Moment bounds for ions of spin 1/2 and 3/2 joined by a ligand at 105°

The cluster has six orbitals and eight electrons, with model parameters in eV:
- ion A: orbital d₁ at ε = 1; U = 3
- ligand L: orbitals x and y at ε = −6; U = 3, J = 0.6
- ion B: orbitals d₁, d₂ and d₃ at ε = −3; U = 3, J = 0.5
Each atom has Σ εᵢnᵢ + U Σ nᵢ↑nᵢ↓, plus Kanamori's (U − 5J/2)nᵢnⱼ − 2J Sᵢ·Sⱼ + J(c†ᵢ↑c†ᵢ↓cⱼ↓cⱼ↑ + h.c.) for each pair of its orbitals. The hopping −t Σσ (c†ᵢσ cⱼσ + h.c.) has t = 0.48 for A(d₁)–L(x); t = −0.48 for B(d₁)–L(x); t = 0.37 for A(d₁)–L(y) and B(d₁)–L(y).

E(S) is this finite model's lowest energy with total spin S, measured from −15.5 eV, the rounded minimum without hopping. Do high-degree operators on single atoms or bilinears between atoms give the better lower bound?

Bounds are rounded outwards (lower ones down, upper ones up). Gaps and percentages come from the printed numbers, and those marked ≤ are rounded up.

Writing n(s) for n electrons with spin s, the interacting atoms have these lowest energies at and near their fillings:
- A: 0(0) at 0; 1(1/2) at 1; 2(0) at 5
- L: 2(0) at −9.6; 2(1) at −10.8; 3(1/2) at −12; 4(0) at −12
- B: 2(0) at −3.5; 2(1) at −4.5; 3(1/2) at −3; 3(3/2) at −4.5; 4(0) at 0.5; 4(1) at −0.5

Without hopping, a lowest state has 1(1/2) on A, 4(0) on L and 3(3/2) on B, at 1 − 12 − 4.5. With it, numerical eigenvectors give E(0) ≤ 1.2623, E(1) ≤ −0.17932 and E(2) ≤ −0.17892. For certified lower bounds we minimize ⟨H⟩ over symmetric moments that make ⟨X†Y⟩ positive semidefinite for X and Y in one list for the whole cluster, in a state annihilated by Σnᵢ − 8, by the total Sᶻ − S and S⁺, and by operators that lead to an impossible sector. The list always has 1, c, c† and the bilinears within each atom.

One route adds the bilinears between atoms, which gives the D, Q and G conditions. The other makes each interacting atom's density matrix positive, and adds the spin-½ parts of its cubic operators c†cc and quintic ones c†c†ccc, with adjoints, in which just one orbital, a hopping one, appears an odd number of times. For example, with L's orbitals numbered in order, the commutator of c₁↑ with that atom's energy is −6c₁↑ + 3n₁↓c₁↑ + 1.2n₂↑c₁↑ + 1.8n₂↓c₁↑ − 0.6S⁻₂c₁↓ + 0.6c†₁↓c₂↓c₂↑. Spin dressing adds Sᶻc↑ + S⁻c↓, with an ion's spin and another atom's hopping electron.

constraints | moments for each S | seconds | E(1) ≥ | E(2) ≥ | gap/|E(1)|
atomic density matrices | 165, 165 | 0.4 | −0.2080 | −0.17939 | 16%
those + cubic | 315, 315 | 1.2 | −0.1815 | −0.17893 | 1.2%
those + cubic + quintic | 827, 827 | 6.7 | −0.1814 | −0.17893 | 1.2%
DQG | 278, 278 | 0.4 | −0.17933 | −0.17893 | ≤0.01%
DQG + atomic density matrices | 323, 323 | 0.9 | −0.17933 | −0.17893 | ≤0.01%
both routes | 923, 923 | 11 | −0.17933 | −0.17893 | ≤0.01%
both + spin dressing | 1227, 1227 | 21 | −0.17933 | −0.17893 | ≤0.01%

For the triplet, which hopping takes down to −0.179 eV, DQG ends within 0.01 meV, while the atomic route leaves 2.08 meV. The trial states put the quintet 0.4 meV above the triplet, and the table proves at least 0.39 meV. These are some uncertified optimal moments for S = 1, each rounded on its own, where a hop is Σσ (c†c + h.c.).

mean of | first row | with cubic | DQG | last row | trial state, symmetrized
electrons in A(d₁) | 1.000 | 1.012 | 1.021 | 1.021 | 1.021
electrons in L(x) | 1.956 | 1.972 | 1.973 | 1.973 | 1.973
electrons in L(y) | 1.992 | 1.984 | 1.984 | 1.984 | 1.984
electrons in B(d₁) | 1.000 | 1.018 | 1.021 | 1.021 | 1.021
electrons in B(d₂) | 1.026 | 1.007 | 1.000 | 1.000 | 1.000
spin squared on A | 0.750 | 0.741 | 0.734 | 0.734 | 0.734
spin squared on B | 3.658 | 3.693 | 3.712 | 3.712 | 3.712
hop A(d₁)–L(x) | 0.369 | 0.240 | 0.232 | 0.232 | 0.232
hop A(d₁)–L(y) | 0.087 | 0.177 | 0.172 | 0.172 | 0.172
hop L(x)–B(d₁) | −0.367 | −0.237 | −0.232 | −0.232 | −0.232
hop L(y)–B(d₁) | 0.085 | 0.174 | 0.172 | 0.172 | 0.172
spin product of A and B | −1.193 | −1.209 | −1.214 | −1.214 | −1.214

Scaling every hopping changes the comparison as follows, leaving out S = 2 (within 1 meV throughout).

S | factor | E(S) ≤ | with cubic | gap | DQG | gap
1 | 0.25 | −0.011460 | −0.011470 | 0.087% | −0.011461 | ≤0.01%
1 | 0.5 | −0.045630 | −0.04577 | 0.31% | −0.045631 | ≤0.01%
1 | 2 | −0.67484 | −0.7045 | 4.4% | −0.67485 | ≤0.01%
1 | 4 | −2.29096 | −2.563 | 12% | −2.29104 | ≤0.01%